Barta's bound for the XY model on a 20-site fragment of the honeycomb lattice

For 20 spins 1/2, H = Σ (SᵢˣSⱼˣ + SᵢʸSⱼʸ) over 21 bonds: 1–2, 1–4, 2–5, 3–4, 4–6, 5–7, 6–7, 6–11, 7–12, 8–9, 8–13, 9–14, 10–15, 12–13, 14–15, 14–16, 15–17, 16–19, 17–18, 17–20, 19–20. Bound the lowest energy E with total Sᶻ = 0, and the step from E to the lowest energy with Sᶻ = 1.

Bounds are rounded outwards (lower ones down, upper ones up) unless marked “about”, and the stars' minima are rounded down. Errors and the step's range come from the printed bounds.

Rotating the sublattice {1,3,5,6,8,10,12,14,17,19} by π about z (Marshall) makes every exchange element −1/2, so E ≥ min Hψ/ψ for any ψ > 0 on the 184,756 configurations with 10 spins down. If a counts antiparallel bonds, ψ = 1 has Hψ/ψ = −0.5a. As a is at most 21 and averages 21×2×10×10/(20×19) = 210/19, −10.5 ≤ E ≤ −5.526.

Take ψ = tᵃ with t = 1.19. Exchanging an antiparallel bond's spins adds −½t^(the change in a) to the diagonal energy. The worst configuration at 12 of the 21 values of a:
a | configurations | down spins of the worst | Hψ/ψ
21 | 2 | {1,3,5,6,8,10,12,14,17,19} | −½(11t⁻² + 6t⁻³ + 4t⁻⁴) ≥ −6.662
19 | 52 | {1,4,5,8,10,11,12,14,17,19} | −½(4 + 2t⁻¹ + 8t⁻² + 3t⁻³ + 2t⁻⁴) ≥ −7.054
17 | 910 | {1,3,5,7,9,11,13,15,17,19} | −½(8 + 4t⁻¹ + 5t⁻²) ≥ −7.447
15 | 7428 | {1,3,5,7,8,9,11,15,17,19} | −½(t² + 2t + 8 + 2t⁻¹ + 2t⁻²) ≥ −7.445
14 | 13,892 | {2,4,5,6,8,13,15,16,17,19} | −½(2t² + 2t + 8 + 2t⁻¹) ≥ −7.447
13 | 22,740 | {1,4,5,11…17} | −½(t³ + 3t² + 2t + 5 + t⁻¹ + t⁻²) ≥ −7.430
11 | 31,896 | {1,2,3,11…17} | −½(2t³ + 5t² + 2t + 2) ≥ −7.416
9 | 22,040 | {1,2,11…18} | −½(4t³ + 5t²) ≥ −6.911
7 | 6644 | {1,2,3,4,10,12…16} | −½(2t⁴ + 2t³ + 3t²) ≥ −5.815
5 | 742 | {1…5,8,9,10,14,15} | −½(2t⁴ + 2t³ + t²) ≥ −4.399
3 | 48 | {1…9,11} | −½(2t³ + t²) ≥ −2.394
1 | 2 | {1…7,11,12,13} | −½(t²) ≥ −0.709
The other values of a give at least −7.415, so E ≥ −7.447. Raising t worsens the row a = 14, and lowering it a = 17. Numerically, those values of a hold 20% and 7.3% of the true state's weight.

For comparison, a star of d bonds with Sᶻ = m has its lowest level at −Δ/4 − ½√((d+1)²/4 + (Δ² − 1)m²) if |m| ≤ (d − 1)/2, where Δ = 0 is the zz coupling. Its polarized states, at Δd/4, lie higher. H is the sum of the stars of 1, 2 and 3 bonds around {1,3,5,6,8,10,12,14,17,19}, with the minima −2/4, −½√(1.5² − 1×0.5²) and −4/4, so E ≥ −2×0.5 − 5×0.708 − 3×1 = −7.54.

The eigenvector certifies −6.50876 ≤ E ≤ −6.50875. Barta's and Rayleigh's bounds, each optimized, with parameters counted after symmetry and errors relative to that upper end:
  tᵃ (1 parameter, 0.2 s): −7.447 (14%) and −6.218 (4.5%)
  a factor per bond (11 parameters, 0.5 s): −7.178 (10%) and −6.281 (3.5%)
  + pairs at distance 2 (25 parameters, 1 s): −6.877 (5.7%) and −6.404 (1.6%)
  + all pairs (90 parameters, 20 s): −6.646 (2.1%) and −6.5007 (0.12%)
Rayleigh's best t is about 1.297, and at its unrounded value Barta's bound is about −8.9.

With 9 spins down, such functions give [−6.592, −6.4231]. So by them alone the step lies between −6.592 + 6.5007 = −0.0913 and −6.4231 + 6.646 = 0.2229, which doesn't even show its sign. That sector's eigenvector certifies [−6.43246, −6.43245], and the two eigenvectors narrow the difference to [0.07629, 0.07631].